The first gap of a non-separable two-dimensional optical lattice, without searching the zone

An atom in the infinite continuum has H = −(∂x² + ∂y²) + V, of period 2π in each coordinate, with

V = −2 C₁ − 2 C₂ + 0.5 C₃
C₁ = cos x
C₂ = cos y
C₃ = cos x cos y

All quantities are dimensionless, and Eₙ(k) is the nth Bloch level. Bound Δ = min E₂(k) − max E₁(k).

Bounds are rounded outwards (lower ones down, upper ones up). Percentages and bounds on Δ come from the printed numbers.

First compare with separable potentials. For factors in [−1, 1], a product falls short of 1 by at most the sum of their shortfalls, and is at most the mean of their squares. Both bounds are exact at the origin:

−1 + cos x + cos y ≤ C₃ ≤ 1/2 + (1/4) cos 2x + (1/4) cos 2y
V ≥ V₋ = −0.5 − 1.5 cos x − 1.5 cos y
V ≤ V₊ = 0.25 − 2 cos x + 0.125 cos 2x − 2 cos y + 0.125 cos 2y

Their bands are sums of one-dimensional bands, whose edges are periodic or antiperiodic levels. Leaving out the constants:

axis | V₋: band 1 starts above | V₋: band 2 starts above | V₊: band 1 ends below
x | −0.709 | 0.629 | −1.025
y | −0.709 | 0.629 | −1.025

So E₁ ≤ 0.25 − 1.025 − 1.025 = −1.8 and, exciting along x, E₂ ≥ −0.5 + 0.629 − 0.709 = −0.58. That proves Δ ≥ 1.22.

Next put walls at x, y = ±π. Every Bloch state is allowed by free (Neumann) walls, and every state within hard (Dirichlet) walls obeys any Bloch condition. So at all k, E₂ is at least the second free level N₂, and E₁ at most the first hard level D₁. The box's states separate by parity. Term by term V ≥ −(2×1 + 2×1 + 0.5×1) = −4.5, and subdividing the cell proves V ≥ v = −3.51.

The factor cosⁿ(x/2) vanishes on the walls, and has ⟨−∂x²⟩ = n²/(8n − 4) and ⟨cos hx⟩ = n!²/[(n − h)!(n + h)!]. The product with n = 3 and 3 has kinetic energy 9/20 + 9/20, and ⟨C₁⟩ = 3/4, ⟨C₂⟩ = 3/4 and ⟨C₃⟩ = 9/16. So D₁ ≤ −1.818, which with the bound from V₋ gives Δ ≥ 1.238.

N₂ is the least of the second all-even free level and the other parities' lowest ones. To see how one is bounded, take the lowest that is odd only in y.

function | kinetic energy t | mean square
f₁ = sin(y/2) | 0.25 | 1/2
f₂ = cos x sin(y/2) | 1.25 | 1/4
f₃ = sin(3y/2) | 2.25 | 1/2
f₄ = cos x sin(3y/2) | 3.25 | 1/4
f₅ = cos 2x sin(y/2) | 4.25 | 1/4
f₆ = cos 2x sin(3y/2) | 6.25 | 1/4

C₁f₁ = f₂
C₂f₁ = −(1/2) f₁ + (1/2) f₃
C₃f₁ = −(1/2) f₂ + (1/2) f₄
Vf₁ = f₁ − 2.25 f₂ − f₃ + 0.25 f₄
C₁f₂ = (1/2) f₁ + (1/2) f₅
C₂f₂ = −(1/2) f₂ + (1/2) f₄
C₃f₂ = −(1/4) f₁ + (1/4) f₃ − (1/4) f₅ + (1/4) f₆
Vf₂ = −1.125 f₁ + f₂ + 0.125 f₃ − f₄ − 1.125 f₅ + 0.125 f₆

Orthogonal to f₁ and f₂, H ≥ t + v ≥ 2.25 − 3.51 = −1.26. So E = −1.67 is a lower bound if the Schur complement of H − E on f₁ and f₂ is nonnegative. Each other function lowers that by at most the product of its couplings over t + v − E, which leaves 1/2 × [[a, b], [b, c]], with
a = 2.92 − 1/0.41 − 0.03125/1.41 ≥ 0.458
c = 1.96 − 0.015625/0.41 − 0.5/1.41 − 0.6328125/2.41 − 0.0078125/4.41 ≥ 1.302
|b| = |−1.125 + 0.125/0.41 + 0.125/1.41| ≤ 0.732
As a > 0 and ac ≥ b², this level is at least −1.67. That is no better than the −0.58 from V₋.

In large bases of sines and cosines, Ritz's method and a Schur complement, with V ≥ −3.51 on the omitted functions, give:

walls | first function | its energy | lowest level | second level
free | 1 | 0 | [−1.875, −1.874] | [0.445, 0.446]
free | sin(y/2) | 1.25 | [−0.44761, −0.44760] | –
free | sin(x/2) | 1.25 | [−0.44761, −0.44760] | –
free | sin(x/2) sin(y/2) | 2.625 | [1.167, 1.168] | –
hard | cos(x/2) cos(y/2) | −1.375 | [−1.85524, −1.85523] | –

So N₂ ≥ −0.44761, from the sin(y/2) level, D₁ ≤ −1.85523, and Δ ≥ 1.40762. Conversely, E₂ ≤ −0.44760 at k = (0, 1/2) and E₁ ≥ −1.85524 at (1/2, 1/2), so Δ ≤ 1.40764. Reflected in the walls, a box's states are Bloch states, and here the walls lose nothing within the precision. Smaller bases, with at least one function for each level, fall short of that upper bound on Δ as follows.

kinetic energy up to | free functions | N₂ ≥ | D₁ ≤ | Δ ≥ | relative shortfall | time
1 | 6 | −2.97 | −1.37 | −1.60 | 214% | 29 ms
2.5 | 13 | −1.43 | −1.81 | 0.38 | 73% | 75 ms
5 | 22 | −0.486 | −1.841 | 1.355 | 3.7% | 30 ms
10 | 39 | −0.44790 | −1.85513 | 1.40723 | 0.029% | 43 ms
20 | 71 | −0.44761 | −1.85523 | 1.40762 | 0.0014% | 29 ms

Moving one pair of walls to 0 and 2π gives N₂ ≥ −1.866 and D₁ ≤ −0.441 for x; N₂ ≥ −1.866 and D₁ ≤ −0.441 for y. Each of these fails to separate the bands.